Consistent marginals for the spin-1 Heisenberg ladder with unequal legs, and with four-spin exchange

Each cell n ∈ ℤ has spins aₙ and bₙ of length 1 (ħ = 1), and

H = Σₙ [aₙ·aₙ₊₁ + 0.5 [bₙ·bₙ₊₁ + (aₙ·aₙ₊₁)(bₙ·bₙ₊₁)] + 0.75 aₙ·bₙ].

Bound the ground-state energy per cell, e, by requiring a cluster's density matrix to look translation invariant.

Gaps and percentages come from the printed, rounded numbers, unless stated otherwise.

On the consecutive sites a₁, b₁, a₂, b₂, a₃ (written a₁…a₃), sharing each term equally among its copies gives

K = (1/2) [a₁·a₂ + a₂·a₃ + b₁·b₂ + (a₁·a₂)(b₁·b₂)] + (3/8) (a₁·b₁ + a₂·b₂),

whose translates add up to H. The lowest sectors of K begin at −2.179 for total spin 0 (6 multiplets), −2.5473 for 1 (15) and −2.264 for 2 (15). So e ≥ −2.548 (bounds are verified and rounded outwards). Averaged over translations, the true state has the same reduced density matrix (marginal) on a₁b₁a₂ and a₂b₂a₃, and minimizing ⟨K⟩ under that condition raises the bound to −2.215. To see what matters, each row below requires one more operator to have the same mean on all its copies in the cluster. Each was picked for its gain and simplicity, from up to 13 tried at that step.

operator | copies' means in the previous optimal density matrix | e ≥ | part of the full gain so far | lost if only this row is dropped (from unrounded values)
aₙ·aₙ₊₁ | 0.21, −1.82 | −2.293 | 77% | 14%
aₙ·bₙ | −1.19, −0.47 | −2.257 | 87% | 9%
(aₙ·aₙ₊₁)² | 2.54, 2.35 | −2.248 | 90% | 2%
bₙ·aₙ₊₁ | 0.70, 0.33 | −2.241 | 92% | 6%
{aₙ·aₙ₊₁, aₙ₊₁·bₙ} (anticommutator) | −1.59, −2.00 | −2.223 | 98% | 7%
{aₙ·bₙ, bₙ·aₙ₊₁} (anticommutator) | −2.34, −1.98 | −2.217 | 99% | 2%

The multipliers of these conditions add terms that cancel between translates. Rounded, they give the certificate

K′ = 0.8 a₁·a₂ + 0.2 a₂·a₃ + 0.5 b₁·b₂ + 0.2 a₁·b₁ + 0.55 a₂·b₂ + 0.5 (a₁·a₂)(b₁·b₂) + 0.1 (a₁·a₂)² − 0.1 (a₂·a₃)² + 0.15 b₁·a₂ − 0.15 b₂·a₃ + 0.1 {a₁·a₂, a₂·b₁} − 0.1 {a₂·a₃, a₃·b₂}.

The multiplier of {aₙ·bₙ, bₙ·aₙ₊₁} rounds to zero. The lowest sectors of K′ begin at −2.2294 for total spin 1, −2.207 for 2 and −2.213 for 3. So e ≥ −2.230. The last row's −2.217 uses the multipliers before rounding, and the full −2.215 uses all the conditions, in separate certificates.

Matrix-product states of bond dimension χ give e ≤ −1.990 (χ = 2), −2.042 (χ = 4), −2.055 (χ = 8), −2.059 (χ = 16) and −2.0612 (χ = 32). The best product state found has −1.7500, so the correlation energy is about 0.3112. The table's three lower bounds impose no condition, equal means for the terms of H, and equal marginals. The gap from the third to −2.0612 is given relative to the correlation energy.

best cluster tried of each length | states | no condition | terms of H | marginals | gap | time
a₁…b₂ | 81 | −2.613 | −2.613 | −2.613 | 177% | 0.09 s
a₁…a₃ | 243 | −2.548 | −2.257 | −2.215 | 49% | 0.2 s
b₁…a₄ | 729 | −2.680 | −2.257 | −2.137 | 24% | 0.1 s
a₁…a₄ | 2187 | −2.338 | −2.136 | −2.084 | 7.3% | 0.8 s
a₁…b₄ | 6561 | −2.186 | −2.103 | −2.0709 | 3.1% | 9 s

Hence −2.0709 ≤ e ≤ −2.0612. The lower bound comes from the marginals on a₁…b₄, by a separate certificate that is not printed. On a₁…b₄, operators outside H close 77% of the gap left at −2.103.

uncertified mean | optimum on 5 spins | on 8 | trial state
aₙ·aₙ₊₁ | −1.258 | −1.165 | −1.146
bₙ·bₙ₊₁ | −0.181 | −0.856 | −0.881
aₙ·bₙ | −0.916 | −1.288 | −1.309
(aₙ·aₙ₊₁)(bₙ·bₙ₊₁) | −0.360 | 0.976 | 1.014
(aₙ·aₙ₊₁)² | 2.491 | 2.191 | 2.157
bₙ·aₙ₊₁ | 0.594 | 0.864 | 0.871
{aₙ·aₙ₊₁, aₙ₊₁·bₙ} | −1.592 | −2.279 | −2.294
{aₙ·bₙ, bₙ·aₙ₊₁} | −2.114 | −2.395 | −2.387

With coefficient g on O = (aₙ·aₙ₊₁)(bₙ·bₙ₊₁), equal marginals within a₁…a₄ and freshly optimized trial states with χ ≤ 16 give:

g | e ≥ | e ≤ | product state | gap | ⟨O⟩ at the optimum | in the trial state
0.25 | −2.469 | −2.401 | −2.000 | 17% | 1.729 | 1.557
0.5 | −2.084 | −2.059 | −1.7500 | 8.1% | 0.447 | 1.015
0.75 | −2.268 | −2.128 | −1.561 | 25% | −1.187 | −0.996
1 | −2.596 | −2.416 | −1.674 | 24% | −1.387 | −1.247
1.5 | −3.313 | −3.075 | −2.098 | 24% | −1.459 | −1.357